Weighted cluster bounds for the site-dependent Hubbard model on a chain with triangles, four-rings and five sites per cell at n = 3/5

Spin-½ electrons move on an infinite one-dimensional lattice with sites A, B, C, D and E in each cell. Each cell's bonds, with the far end's cell offset in brackets, are of four types:
  α: A–B, A–D
  β: B–C, B–E, C–D, D–E
  γ: C–E
  δ: C–E(1), E–C(1)
Coordination numbers are 2 for A, 3 for B and D, and 5 for C and E.

  H = −Σ_bonds t T_ij + Σ_sites U d_i,

with T_ij = Σ_σ (c†_iσ c_jσ + h.c.), n_i = n_i↑ + n_i↓ and d_i = n_i↑ n_i↓. Here t = 1; U = 4 on A; U = −2 on B, C, D and E. There are n = 3/5 electrons per site, or 3 per cell, and e is the ground-state energy per site. How well do clusters of 2 to 8 sites, and stars, bound e from below?

Bounds are rounded outwards (lower ones down, upper ones up), and levels are rounded down unless marked “about”; a tiny safety margin can shift even round values. Unless stated otherwise, gaps and percentages come from the printed numbers.

Single bonds. Sharing each site's terms equally among its bonds writes H − μ Σ n_i, with μ = −4.4, as a sum of two-site operators h.
  α, 2 per cell (1 = A, 2 = B): h = −T_12 + 2 d_1 − (2/3) d_2 + 2.2 n_1 + (22/15) n_2. With N = 0 to 4 electrons the lowest levels are 0, 11/6 − (1/30)√1021 ≥ 0.7682, 1.2700, 37/6 − 0.1√389 ≥ 4.1943 and 26/3.
  β, 4 per cell (1 = B, 2 = C): h = −T_12 − (2/3) d_1 − 0.4 d_2 + (22/15) n_1 + 0.88 n_2. The levels are 0, 0.1311, −0.0026, 224/75 − 0.04√641 ≥ 1.9739 and 272/75.
  γ, 1 per cell (1 = C, 2 = E): h = −T_12 − 0.4(d_1 + d_2) + 0.88(n_1 + n_2). The levels are 0, −0.12, 1.56 − 0.2√101 ≥ −0.4500, 1.24 and 2.72.
  δ, 2 per cell (1 = C, 2 = E): the same h as γ.
A cell has ⟨Σ n_i⟩ = 3, so e ≥ [2 × (0) + 4 × (−0.0026) − 0.45 + 2 × (−0.45) − 4.4 × 3]/5 ≥ −2.9121.

Stars. Give each site its own terms, with μ = −1.5, and half of each of its bonds. Its neighbours then enter through a single orbital 2, with hopping ½√(Σt²).
  A: Σt² = 2 × 1², so h = −√0.5 T_12 + 4 d_1 + 1.5 n_1, with lowest levels 0, 0.75 − 0.25√17 ≥ −0.2808, −0.5278, 4.25 − 0.25√129 ≥ 1.4105 and 7 for N = 0 to 4.
  B and D: Σt² = 3 × 1², so h = −√0.75 T_12 − 2 d_1 + 1.5 n_1, with lowest levels 0, 0.75 − 0.25√21 ≥ −0.3957, −0.9174, 1.25 − 0.25√13 ≥ 0.3486 and 1 for N = 0 to 4.
  C and E: Σt² = 5 × 1², so h = −√1.25 T_12 − 2 d_1 + 1.5 n_1, with lowest levels 0, 0.75 − 0.25√29 ≥ −0.5963, −1.3735, 1.25 − 0.25√21 ≥ 0.1043 and 1 for N = 0 to 4.
So e ≥ [−0.5278 + 2 × (−0.9174) + 2 × (−1.3735) − 1.5 × 3]/5 ≥ −1.9220.

Upper bounds come from trial states. Uncorrelated sites, filled at random so as to minimize just the on-site terms, have energy −0.6. A BCS state (on-site pair amplitudes up to 0.24) gives e ≤ −1.5286. Matrix-product states of bond dimension 16, 40 and 100 give e ≤ −1.4919, −1.5055 and −1.5432. A gap is the distance from a lower bound to −1.5432, relative to the energy −0.6 + 1.5432 = 0.9432 gained over the uncorrelated sites.

Anderson's clusters. Averaging a ground state over the lattice's symmetries keeps its energy and gives equivalent terms equal means. The equivalent sites are B ~ D and C ~ E. So if a cluster operator h has the same total coefficient, for each type of term, as one cell of H − μ Σ n_i, then 5e − 3μ = ⟨h⟩, which is at least the lowest level λ of h over all sectors of particle number and Sᶻ. Each bound has its own best μ, and a cluster's means refer to a mixture of the lowest states of h with the right density. Several clusters (I, II, …) may share h, and then their λ add. In equal sharing, each of them counts once for every symmetric copy that it has per cell. The table gives the lower bound on e when each total is shared equally, and when the shares are optimized. Sites are named by position, so B1 is site B of cell 1.
row | sites | shape | bonds | largest sector | equal weights | optimized | gap | seconds
(a) | B0 C0 E0; A0 B0 D0; C0 E0 C1 | triangle; path; path | 2β 1γ; 2α; 1γ 1δ | 9 | −2.6015 | −2.4284 | 94% | 0.1
(b) | B0 C0 E0; A0 B0 D0; B0 C0 E1 | triangle; path; path | 2β 1γ; 2α; 1β 1δ | 9 | −2.5927 | −2.4400 | 95% | 0.1
(c) | A0 B0 C0 E0; B0 C0 E0 C1 | triangle, one dangling site; triangle, one dangling site | 1α 2β 1γ; 2β 1γ 1δ | 36 | −2.3192 | −2.1324 | 62% | 0.2
(d) | A0 B0 C0 E0 C1 | triangle, two dangling sites | 1α 2β 1γ 1δ | 100 | −2.1047 | −2.0400 | 53% | 0.1
(e) | A0 B0 C0 D0 E0 C1 | two triangles, two 4-rings, one dangling site | 2α 4β 1γ 1δ | 400 | −1.9563 | −1.8127 | 29% | 0.4
(f) | A0 B0 C0 D0 E0 C1 E1 | two triangles, three 4-rings | 2α 4β 2γ 2δ | 1225 | −1.7418 | −1.7204 | 19% | 0.8
(g) | C0 A1 B1 C1 D1 E1 C2 | two triangles, two 4-rings, two dangling sites | 2α 4β 1γ 2δ | 1225 | −1.7846 | −1.6807 | 15% | 0.9
(h) | A0 B0 C0 D0 E0 B1 C1 E1 | three triangles, three 4-rings | 2α 6β 2γ 2δ | 4900 | −1.7757 | −1.7200 | 19% | 4
(i) | C0 E0 A1 B1 C1 D1 E1 C2 | two triangles, three 4-rings, one dangling site | 2α 4β 2γ 3δ | 4900 | −1.7583 | −1.6692 | 13% | 9
With equal weights (h) and (i) each lose to some smaller cluster. Optimized, (f) with 7 sites beats every equal-weight row. At equal size, optimized (g) beats (f) and (i) beats (h) despite having fewer bonds.

Number the sites as listed, from 1. Row (a) has bonds β 12 13, γ 23 in I, α 12 13 in II and γ 12, δ 23 in III. Its optimized weights, at μ = −2.37, round to
  h on I = −4(T_12 + T_13)/2 − 0.11 T_23 − 3.17 d_1 − 1.23(d_2 + d_3)/2 + 3.05 n_1 + 0.49(n_2 + n_3)/2.
  h on II = −2(T_12 + T_13)/2 + 4 d_1 − 0.83(d_2 + d_3)/2 + 2.37 n_1 + 1.69(n_2 + n_3)/2.
  h on III = −0.89 T_12 − 2 T_23 + 0.13 d_1 − 1.9 d_2 − d_3 + 0.01 n_1 + 2.72 n_2 + 1.52 n_3.
With 0, 1, 2, … electrons the lowest levels are about 0.00, −1.59, −3.671, −3.52, −3.677, 0.15, 2.68 on I; 0.000, 0.001, 0.002, 0.69, 1.16, 4.60, 11.29 on II; 0.00, −0.57, −1.362, −1.06, −0.78, 2.89, 5.73 on III. The proved minima give e ≥ [−3.6767 − 0.0001 − 1.3622 − 2.37 × 3]/5 = −2.4298. A separate certificate, not shown, has less rounded coefficients, and its own minima over all particle numbers give −2.4284.

Row (d) has bonds α 12, β 23 24, γ 34, δ 45. Its optimized weights, at μ = −1.77, round to
  h = −2 T_12 − 1.19 T_23 − 2.81 T_24 − T_34 − 2 T_45 + 4 d_1 − 4 d_2 − 0.24 d_3 − 3.95 d_4 + 0.19 d_5 + 1.77 n_1 + 3.54 n_2 + 0.06 n_3 + 2.89 n_4 + 0.59 n_5.
The levels are about 0.00, −2.05, −4.885, −4.889, −4.892, −4.17, −3.29, −0.53, 2.63, 7.23, 13.70. The proved minimum gives e ≥ [−4.8925 − 1.77 × 3]/5 = −2.0405. A separate certificate with less rounded coefficients gives −2.0400.

Row (e) has bonds α 12 14, β 23 25 34 45, γ 35, δ 56. Its optimized weights, at μ = −1.13, round to
  h = −2(T_12 + T_14)/2 − 0.62(T_23 + T_34)/2 − 3.38(T_25 + T_45)/2 − T_35 − 2 T_56 + 4 d_1 − 4(d_2 + d_4)/2 + 0.04 d_3 − 3.41 d_5 − 0.63 d_6 + 1.13 n_1 + 2.26(n_2 + n_4)/2 − 0.24 n_3 + 1.68 n_5 + 0.82 n_6.
The levels are about 0.00, −2.39, −5.55, −5.59, −5.674, −5.673, −5.669, −5.50, −5.55, −3.68, −1.21, 1.81, 7.30. The proved minimum gives e ≥ [−5.6736 − 1.13 × 3]/5 ≥ −1.8128. A separate certificate with less rounded coefficients gives −1.8127.

Row (g) has bonds α 23 25, β 34 36 45 56, γ 46, δ 16 67. In its certificate, at μ = −1.03, h is the sum over rows of the coefficient times the average of the operators.
operators | equal share | mean at equal shares (uncertified) | optimized coefficient, rounded
T_ij on β bonds, total −4:
  T_34, T_45 | 1/2 | 1.04 | −0.94
  T_36, T_56 | 1/2 | 0.59 | −3.06
d_i on C and E, total −4:
  d_1, d_7 | 1/2 | 0.43 | −0.29
  d_4 | 1/4 | 0.12 | 0.08
  d_6 | 1/4 | 0.22 | −3.79
n_i on C and E, total 2.06:
  n_1, n_7 | 1/2 | 1.11 | 0.18
  n_4 | 1/4 | 0.64 | −0.35
  n_6 | 1/4 | 0.88 | 2.23
The terms that leave no choice add −2(T_23 + T_25)/2 − T_46 − 2(T_16 + T_67)/2 + 4 d_2 − 4(d_3 + d_5)/2 + 1.03 n_2 + 2.06(n_3 + n_5)/2.
The levels are about 0.00, −2.11, −4.76, −5.02, −5.313, −5.287, −5.312, −5.299, −5.314, −5.300, −5.318, −3.63, −1.76, 0.91, 6.30. The proved minimum gives e ≥ [−5.3179 − 1.03 × 3]/5 ≥ −1.6816. A separate certificate with less rounded coefficients gives −1.6807. Equal weights let ⟨n_1⟩ exceed ⟨n_4⟩ by 0.47, and the optimum brings both to about 0.82.

Reweighting (g) gains 0.1039, or 43% of its gap at equal weights. By the unrounded bounds of separate runs, reweighting only T_ij gives 34% of that gain, only n_i gives 19% and only d_i gives 18%. Reweighting all but T_ij gives 33%, all but n_i gives 62% and all but d_i gives 70%.

The gap 0.1375 of (g) splits among the terms of H by the difference of their uncertified means:
term | coefficient per site | mean in the bound | in the best trial state | part of the gap
T_ij on α bonds | −0.4 | 0.5497 | 0.4557 | 0.038
T_ij on β bonds | −0.8 | 0.8211 | 0.8313 | −0.008
T_ij on γ bonds | −0.2 | 0.6743 | 0.4899 | 0.037
T_ij on δ bonds | −0.4 | 0.9554 | 0.7177 | 0.095
d_i on A | 0.8 | 0.0050 | 0.0027 | −0.002
d_i on B and D | −0.8 | 0.1528 | 0.1620 | −0.007
d_i on C and E | −0.8 | 0.2108 | 0.2293 | −0.015

Result: −1.6692 ≤ e ≤ −1.5432, a gap of 13%. The lower bound comes from row (i), by a separate certificate that is not shown. The best mean-field energy found, −1.5286, is too high by 0.0146 to 0.1406.